Staging in an intercalation compound, with V₂, V₃, V₄, V₅ and μ

Each gallery of an infinite layered host is empty or full, n = 0 or 1, and full galleries must be at least 2 apart. The energy is the sum over i of w = V₂nᵢ₋₂nᵢ + V₃nᵢ₋₃nᵢ + V₄nᵢ₋₄nᵢ + V₅nᵢ₋₅nᵢ − μnᵢ. Bound the least energy per gallery, E₀, over all sequences, for (V₂, V₃, V₄, V₅, μ) = (2, 2, 1, −2, 1), (5, 4, −4, −4, 5) and (2, 1, 2, 1, 1).

A sequence is a walk v → v′ on 13 states, the last five symbols, and w(x) is the cost of appending x, with × if that is forbidden. For any function u, u(v′) − u(v) telescopes, so E₀ ≥ min [w + u(v′) − u(v)] over all steps. Any cycle's mean cost is an upper bound, and the best u reaches the minimum mean cycle.

For (2, 2, 1, −2, 1), no step is cheaper than appending 1 to 10000, so E₀ ≥ −2 − 1 = −3. Let fₖ(v) = min [w + fₖ₋₁(v′)], with f₀ = 0, be the least cost of k steps from v.

v | w(0) | w(1) | f₁ | f₂ | f₃ | f₄
00000 | 0 | −1 | −1 | −1 | −1 | −1
00001 | 0 | × | 0 | 0 | 0 | 0
00010 | 0 | 1 | 0 | 0 | 0 | −3
00100 | 0 | 1 | 0 | 0 | −3 | −3
00101 | 0 | × | 0 | 0 | −1 | −1
01000 | 0 | 0 | 0 | −3 | −3 | −3
01001 | 0 | × | 0 | −1 | −1 | −1
01010 | 0 | 2 | 0 | −1 | −1 | −3
10000 | 0 | −3 | −3 | −3 | −3 | −3
10001 | 0 | × | 0 | 0 | 0 | 0
10010 | 0 | −1 | −1 | −1 | −1 | −3
10100 | 0 | −1 | −1 | −1 | −3 | −3
10101 | 0 | × | 0 | 0 | −1 | −1

Cutting the walk into free pieces of k steps gives E₀ ≥ min fₖ/k = −3, −3/2, −1, −3/4. Karp's algorithm finds the cycle (00001), which gives E₀ ≤ −3/5, leaving gaps of 150%, 56%, 25%, 9.4%. Gaps are relative to the full range of the energy per gallery, from the minimum to the maximum mean cycle, 8/5. Take u = min [fₖ + (3/5)k] over k = 0 to 4. Then no excess Δ = w + u(v′) − u(v) + 3/5 is negative:

v | u | Δ(0) | Δ(1)
00000 | −2/5 | 3/5 | 0
00001 | 0 | 0 | ×
00010 | −3/5 | 0 | 11/5
00100 | −6/5 | 0 | 14/5
00101 | 0 | 0 | ×
01000 | −9/5 | 0 | 12/5
01001 | 0 | 0 | ×
01010 | −3/5 | 0 | 16/5
10000 | −12/5 | 13/5 | 0
10001 | 0 | 0 | ×
10010 | −3/5 | 0 | 1/5
10100 | −6/5 | 0 | 4/5
10101 | 0 | 0 | ×

Δ vanishes along 00001 → 00010 → 00100 → 01000 → 10000 → 00001, which repeats (00001), which is stage 5, so E₀ = (V₅ − μ)/5 = −3/5. No other cycle ties. A cheapest fault, …(00001) 0100001 (00001)…, pays 11/5 on 00010 → 00101. Now vary μ alone. As E₀ is concave, certificates at the crossings and limits (not shown) prove the whole table.

a ground state | E₀ | range
(0) | 0 | μ ≤ −2
(00001) | (−2 − μ)/5 | −2 ≤ μ ≤ 2
(00101) | −2μ/5 | 2 ≤ μ ≤ 15
(01) | (3 − μ)/2 | μ ≥ 15

For (5, 4, −4, −4, 5), no step is cheaper than appending 1 to 01000, so E₀ ≥ −4 − 5 = −9.

v | w(0) | w(1) | f₁ | f₂ | f₃ | f₄
00000 | 0 | −5 | −5 | −5 | −5 | −6
00001 | 0 | × | 0 | 0 | −1 | −9
00010 | 0 | 0 | 0 | −1 | −9 | −9
00100 | 0 | −1 | −1 | −9 | −9 | −9
00101 | 0 | × | 0 | −4 | −5 | −9
01000 | 0 | −9 | −9 | −9 | −9 | −10
01001 | 0 | × | 0 | −4 | −4 | −9
01010 | 0 | −4 | −4 | −5 | −9 | −9
10000 | 0 | −9 | −9 | −9 | −9 | −10
10001 | 0 | × | 0 | 0 | −1 | −9
10010 | 0 | −4 | −4 | −4 | −9 | −9
10100 | 0 | −5 | −5 | −9 | −9 | −9
10101 | 0 | × | 0 | −4 | −5 | −9

So E₀ ≥ min fₖ/k = −9, −9/2, −3, −5/2. Karp's algorithm finds the cycle (0001), which gives E₀ ≤ −9/4, leaving gaps of 300%, 100%, 33%, 11%. Gaps are relative to the full range, 9/4. Take u = min [fₖ + (9/4)k] over k = 0 to 4. Then no excess Δ = w + u(v′) − u(v) + 9/4 is negative:

v | u | Δ(0) | Δ(1)
00000 | −11/4 | 9/4 | 0
00001 | 0 | 0 | ×
00010 | −9/4 | 0 | 9/2
00100 | −9/2 | 0 | 23/4
00101 | 0 | 0 | ×
01000 | −27/4 | 9/4 | 0
01001 | 0 | 0 | ×
01010 | −9/4 | 0 | 1/2
10000 | −27/4 | 25/4 | 0
10001 | 0 | 0 | ×
10010 | −9/4 | 0 | 1/2
10100 | −9/2 | 0 | 7/4
10101 | 0 | 0 | ×

Δ vanishes along 10001 → 00010 → 00100 → 01000 → 10001, which repeats (0001), which is stage 4, so E₀ = (V₄ − μ)/4 = −9/4. No other cycle ties. A cheapest fault, …(0001) 000010001 (0001)…, pays 9/4 on 01000 → 10000. Now vary μ alone.

a ground state | E₀ | range
(0) | 0 | μ ≤ −4
(0001) | (−4 − μ)/4 | −4 ≤ μ ≤ 6
(01) | (1 − μ)/2 | μ ≥ 6

For (2, 1, 2, 1, 1), no step is cheaper than appending 1 to 00000, so E₀ ≥ −1.

v | w(0) | w(1) | f₁ | f₂ | f₃ | f₄ | f₅
00000 | 0 | −1 | −1 | −1 | −1 | −1 | −1
00001 | 0 | × | 0 | 0 | 0 | 0 | 0
00010 | 0 | 1 | 0 | 0 | 0 | 0 | −1
00100 | 0 | 0 | 0 | 0 | 0 | −1 | −1
00101 | 0 | × | 0 | 0 | 0 | 0 | 0
01000 | 0 | 1 | 0 | 0 | −1 | −1 | −1
01001 | 0 | × | 0 | 0 | 0 | 0 | 0
01010 | 0 | 3 | 0 | 0 | 0 | 0 | −1
10000 | 0 | 0 | 0 | −1 | −1 | −1 | −1
10001 | 0 | × | 0 | 0 | 0 | 0 | 0
10010 | 0 | 2 | 0 | 0 | 0 | 0 | −1
10100 | 0 | 1 | 0 | 0 | 0 | −1 | −1
10101 | 0 | × | 0 | 0 | 0 | 0 | 0

So E₀ ≥ min fₖ/k = −1, −1/2, −1/3, −1/4, −1/5. Karp's algorithm finds the cycle (000001), which gives E₀ ≤ −1/6, leaving gaps of 50%, 20%, 10%, 5.0%, 2.0%. Gaps are relative to the full range, 5/3. Take u = min [fₖ + (1/6)k] over k = 0 to 5. Then no excess Δ = w + u(v′) − u(v) + 1/6 is negative:

v | u | Δ(0) | Δ(1)
00000 | −5/6 | 1/6 | 0
00001 | 0 | 0 | ×
00010 | −1/6 | 0 | 4/3
00100 | −1/3 | 0 | 1/2
00101 | 0 | 0 | ×
01000 | −1/2 | 0 | 5/3
01001 | 0 | 0 | ×
01010 | −1/6 | 0 | 10/3
10000 | −2/3 | 0 | 5/6
10001 | 0 | 0 | ×
10010 | −1/6 | 0 | 7/3
10100 | −1/3 | 0 | 3/2
10101 | 0 | 0 | ×

Δ vanishes along 00001 → 00010 → 00100 → 01000 → 10000 → 00000 → 00001, which repeats (000001), which is stage 6, so E₀ = −μ/6 = −1/6. No other cycle ties. A cheapest fault, …(000001) 0000001 (000001)…, pays 1/6 on 00000 → 00000. Now vary μ alone.

a ground state | E₀ | range
(0) | 0 | μ ≤ 0
(000001) | −μ/6 | 0 ≤ μ ≤ 2
(001) | (1 − μ)/3 | 2 ≤ μ ≤ 10
(01) | (4 − μ)/2 | μ ≥ 10